Density-matrix bounds for HGeAs as As–Ge–H bends, (8e, 8o)

The model geometry is linear, with these bond lengths in Å: Ge–As 2.09; Ge–H 1.53. From there the angle As–Ge–H is set to θ = 90°, 105°, 120°, 135°, 150°, 165° and 180°. At each point H is the Coulomb Hamiltonian of 8 electrons in the 8 natural orbitals of a ¹A′ CASSCF/def2-SVP solution, with 29 inner orbitals (21 a′, 8 a″) kept full. This finite model is defined by its integrals in double precision, and its lower bounds say nothing about the continuum.

Orbitals at 165° (Cs labels; main atomic weights):
1 (a′): σ(Ge–H); Ge 4s 43%, H 1s 33%
2 (a′): σ(Ge–As, Ge–H); As 4p 46%, Ge 4p 28%
3 (a″): π(Ge–As); As 4p 58%, Ge 4p 41%
4 (a′): in-plane π(Ge–As); As 4p 54%, Ge 4p 40%
5 (a′): in-plane π*(Ge–As); Ge 4p 49%, As 4p 43%
6 (a″): π*(Ge–As); Ge 4p 57%, As 4p 42%
7 (a′): σ*(Ge–As, Ge–H); Ge 4s 34%, As 4p 28%, H 1s 25%
8 (a′): σ*(Ge–As, Ge–H); Ge 4p 45%, H 1s 21%, non-valence 11%

E(θ) is H's lowest singlet eigenvalue, in millihartree (mEh) from −4309.553 hartree. The correlation energy will mean its depth below the restricted Hartree–Fock solution of H that is reached from Φ, the closed-shell determinant of these orbitals with most weight in that state. How do the lower bounds hold up along this path, and do MP2 or coupled cluster fall below them?

Energy bounds are rounded outwards (lower ones down, upper ones up), and MP2, CCSD and CCSD(T) energies towards E. The bounds' gaps, and the percentages that follow, come from the printed numbers.

⟨H⟩ is linear in the one- and two-electron density matrices (the moments), so its minimum under conditions that every state obeys is a lower bound, here certified in interval arithmetic. The minimizing moments are called the optimum. With annihilators a, occupations n = a†a and their total N, ⟨B†B⟩ ≥ 0 for any linear combination B of monomials aa (D), a†a† (Q) or a†a (G). For aaa (T1) or a†aa (T2), the three-electron terms cancel in ⟨B†B + BB†⟩ ≥ 0. The moments are spin-invariant, and obey the sum rules ⟨X(N − 8)⟩ = ⟨XS_z⟩ = 0 for X = 1 or a†a.

Full CI gives the trial state Ψ (¹A′), which is numerically exact, so the gaps below are the lower bounds' own slack.
θ | natural occupations | weight of Φ | correlation energy | E ≤
90° | 1.98 1.95 1.91 1.87 0.14 0.09 0.03 0.02 | 0.87 | 88.1 | −66.397
105° | 1.98 1.96 1.90 1.84 0.17 0.10 0.03 0.02 | 0.85 | 94.6 | −76.234
120° | 1.98 1.96 1.90 1.84 0.16 0.10 0.03 0.02 | 0.85 | 98.0 | −85.344
135° | 1.98 1.96 1.90 1.86 0.14 0.10 0.04 0.02 | 0.86 | 99.3 | −92.231
150° | 1.98 1.96 1.90 1.88 0.12 0.10 0.05 0.01 | 0.87 | 99.3 | −96.840
165° | 1.97 1.95 1.90 1.90 0.11 0.10 0.05 0.01 | 0.87 | 98.8 | −99.430
180° | 1.97 1.95 1.90 1.90 0.10 0.10 0.06 0.01 | 0.87 | 98.6 | −100.258

Lower bounds, with each gap as a share of the correlation energy:
θ | DQ | DQG | DQG+T1 | DQG+T1+T2
90° | −507 (500%) | −86.34 (23%) | −73.95 (8.6%) | −67.367 (1.1%)
105° | −517 (466%) | −95.00 (20%) | −83.49 (7.7%) | −77.236 (1.1%)
120° | −529 (453%) | −102.94 (18%) | −92.28 (7.1%) | −86.360 (1.0%)
135° | −543 (454%) | −108.41 (16%) | −98.77 (6.6%) | −93.252 (1.0%)
150° | −558 (464%) | −111.56 (15%) | −103.00 (6.2%) | −97.853 (1.0%)
165° | −570 (476%) | −113.08 (14%) | −105.32 (6.0%) | −100.428 (1.0%)
180° | −576 (482%) | −113.54 (13%) | −106.05 (5.9%) | −101.250 (1.0%)
mean seconds | 0.1 | 0.2 | 0.5 | 4.2

Next is the DQG optimum, uncertified. An eigenvalue is the least value of a condition's mean square over B with coefficients of norm 1 (– if above −10⁻⁵).
θ | DQG gap | largest difference from Ψ's occupations | T1 eigenvalue | T2 eigenvalue | gap closed by T1
90° | 19.943 | 0.032 | −0.020 | −0.027 | 62%
105° | 18.766 | 0.036 | −0.019 | −0.026 | 61%
120° | 17.596 | 0.036 | −0.018 | −0.024 | 61%
135° | 16.179 | 0.033 | −0.017 | −0.022 | 60%
150° | 14.72 | 0.027 | −0.016 | −0.020 | 58%
165° | 13.65 | 0.020 | −0.014 | −0.019 | 57%
180° | 13.282 | 0.016 | −0.013 | −0.017 | 56%

At 90°, where the DQG gap is largest in mEh, Ψ has the leading weights |22220000⟩ 0.866, |22202000⟩ 0.034, |22111100⟩ 0.027 (digits are occupations of that point's natural orbitals, in order). The DQG optimum violates T2, for example on orbitals 4 [in-plane π(Ge–As)], 5 [mixed] and 6 [π*(Ge–As)]. Take B₁ = a†₄↓a₅↑a₄↑ and B₂ = a†₆↓a₆↑a₅↑ (braces are anticommutators).
rounded mean of | Ψ | DQG
{B₁†, B₁} = n₄↑(1−n₄↓)n₅↑ + (1−n₄↑)n₄↓(1−n₅↑) = n₄↓ − n₄↑n₄↓ + n₄↑n₅↑ − n₄↓n₅↑ | 0.0110 | 0.0110
{B₂†, B₂} = n₅↑n₆↑(1−n₆↓) + (1−n₅↑)(1−n₆↑)n₆↓ | 0.0082 | −0.0004
{B₁†, B₂} = −[n₅↑ + (1−n₅↑)]a†₄↑a†₆↓a₆↑a₄↓ = −a†₄↑a†₆↓a₆↑a₄↓ | −0.0040 | −0.0090
The last column's −0.0004 for B₂ is already impossible, and the cross term makes it worse. For B = B₁ + B₂, ⟨B†B + BB†⟩ = 0.0110 − 0.0004 − 2×0.0090 = −0.0074, against 0.0112 in Ψ. Alone, this 2×2 block gives E ≥ −86.21, closing 0.7% of the gap.

That optimum also violates T1, for example on orbitals 3 [π(Ge–As)], 4 [in-plane π(Ge–As)] and 6 [π*(Ge–As)]. Take B₁ = a₆↑a₄↓a₃↑ and B₂ = a₆↓a₄↑a₃↑.
rounded mean of | Ψ | DQG
{B₁†, B₁} = n₃↑n₄↓n₆↑ + (1−n₃↑)(1−n₄↓)(1−n₆↑) = 1 − n₃↑ − n₄↓ − n₆↑ + n₃↑n₄↓ + n₃↑n₆↑ + n₄↓n₆↑ | 0.009 | 0.007
{B₂†, B₂} = n₃↑n₄↑n₆↓ + (1−n₃↑)(1−n₄↑)(1−n₆↓) | 0.008 | 0.001
{B₁†, B₂} = [n₃↑ + (1−n₃↑)]a†₄↓a†₆↑a₆↓a₄↑ = a†₄↓a†₆↑a₆↓a₄↑ | 0.004 | 0.009
In the last column the cross term's size exceeds the Cauchy–Schwarz limit √(0.007×0.001) = 0.003. For B = B₁ − B₂, ⟨B†B + BB†⟩ = 0.007 + 0.001 − 2×0.009 = −0.010, against 0.009 in Ψ. Alone, this 2×2 block gives E ≥ −86.26, closing 0.4% of the gap.

At 165°, Ψ has the leading weights |22220000⟩ 0.873, |22202000⟩ 0.027, |22020200⟩ 0.023. The DQG optimum violates T1, for example on orbitals 1 [σ(Ge–H)], 3 [π(Ge–As)] and 6 [π*(Ge–As)]. Take B₁ = a₆↑a₁↓a₁↑ and B₂ = a₆↑a₃↓a₃↑.
rounded mean of | Ψ | DQG
{B₁†, B₁} = n₁↑n₁↓n₆↑ + (1−n₁↑)(1−n₁↓)(1−n₆↑) = 1 − n₁↑ − n₁↓ − n₆↑ + n₁↑n₁↓ + n₁↑n₆↑ + n₁↓n₆↑ | 0.0506 | 0.0462
{B₂†, B₂} = n₃↑n₃↓n₆↑ + (1−n₃↑)(1−n₃↓)(1−n₆↑) | 0.0032 | 0.0000
{B₁†, B₂} = [n₆↑ + (1−n₆↑)]a†₁↑a†₁↓a₃↓a₃↑ = a†₁↑a†₁↓a₃↓a₃↑ | 0.0055 | 0.0117
In the last column B₂ has a mean square of about zero, which by Cauchy–Schwarz leaves no room for such a cross term. For B = B₁ − 3B₂, ⟨B†B + BB†⟩ = 0.0462 + 9×0.0000 − 6×0.0117 = −0.0240, against 0.0464 in Ψ. Alone, this 2×2 block gains next to nothing.

That optimum also violates T2, for example on orbitals 1 [σ(Ge–H)], 2 [σ(Ge–As, Ge–H)] and 6 [π*(Ge–As)]. Take B₁ = a†₁↓a₆↓a₂↑ and B₂ = a†₂↓a₆↓a₁↑.
rounded mean of | Ψ | DQG
{B₁†, B₁} = (1−n₁↓)n₂↑n₆↓ + n₁↓(1−n₂↑)(1−n₆↓) = n₁↓ − n₁↓n₂↑ − n₁↓n₆↓ + n₂↑n₆↓ | 0.0162 | 0.0189
{B₂†, B₂} = n₁↑(1−n₂↓)n₆↓ + (1−n₁↑)n₂↓(1−n₆↓) | 0.0112 | 0.0017
{B₁†, B₂} = −[n₆↓ + (1−n₆↓)]a†₂↑a†₂↓a₁↓a₁↑ = −a†₂↑a†₂↓a₁↓a₁↑ | −0.0061 | −0.0088
In the last column the cross term's size exceeds the Cauchy–Schwarz limit √(0.0189×0.0017) = 0.0057. For B = B₁ + 2B₂, ⟨B†B + BB†⟩ = 0.0189 + 4×0.0017 − 4×0.0088 = −0.0095, against 0.0366 in Ψ. Alone, this 2×2 block gains next to nothing.

At 180°, Ψ has the leading weights |22220000⟩ 0.875, |22022000⟩ 0.023, |22200200⟩ 0.023. The DQG optimum violates T2, for example on orbitals 1 [σ(Ge–H)], 2 [σ(Ge–As)] and 7 [σ*(Ge–As, Ge–H)]. Take B₁ = a†₂↓a₇↑a₁↑ and B₂ = a†₁↓a₇↑a₂↑.
rounded mean of | Ψ | DQG
{B₁†, B₁} = n₁↑(1−n₂↓)n₇↑ + (1−n₁↑)n₂↓(1−n₇↑) = n₂↓ − n₁↑n₂↓ + n₁↑n₇↑ − n₂↓n₇↑ | 0.0131 | 0.0116
{B₂†, B₂} = (1−n₁↓)n₂↑n₇↑ + n₁↓(1−n₂↑)(1−n₇↑) | 0.0101 | 0.0050
{B₁†, B₂} = −[n₇↑ + (1−n₇↑)]a†₁↑a†₁↓a₂↓a₂↑ = −a†₁↑a†₁↓a₂↓a₂↑ | −0.0063 | −0.0098
In the last column the cross term's size exceeds the Cauchy–Schwarz limit √(0.0116×0.0050) = 0.0076. For B = B₁ + B₂, ⟨B†B + BB†⟩ = 0.0116 + 0.0050 − 2×0.0098 = −0.0030, against 0.0106 in Ψ. Alone, this 2×2 block, the better of two tried, gives E ≥ −113.47, closing 0.5% of the gap.

MP2, CCSD (iterated from the CISD amplitudes) and CCSD(T) are floating-point values for the same H, on the restricted Hartree–Fock solution that Φ relaxes to.
θ | HOMO–LUMO gap (hartree) | MP2 | CCSD | CCSD(T)
90° | 0.33 | −38.4 | −62.4 | −65.38
105° | 0.32 | −48.0 | −72.4 | −75.27
120° | 0.32 | −60.6 | −82.1 | −84.27
135° | 0.34 | −71.6 | −89.6 | −90.96
150° | 0.35 | −79.1 | −94.5 | −95.44
165° | 0.38 | −83.2 | −97.1 | −97.98
180° | 0.39 | −84.5 | −98.0 | −98.80
All the values shown lie above the upper bounds, and so above E.

One point's lower bound and another's upper bound enclose E(90°) − E(180°), which the trial energies put at 33.861.
conditions | at least | at most | width over that
DQG | −86.34 − (−100.258) = 13.918 | −66.397 − (−113.54) = 47.143 | 98%
DQG+T1 | −73.95 − (−100.258) = 26.308 | −66.397 − (−106.05) = 39.653 | 39%
DQG+T1+T2 | −67.367 − (−100.258) = 32.891 | −66.397 − (−101.250) = 34.853 | 5.8%
Even the last rung cannot show that 180° is lower than 165°.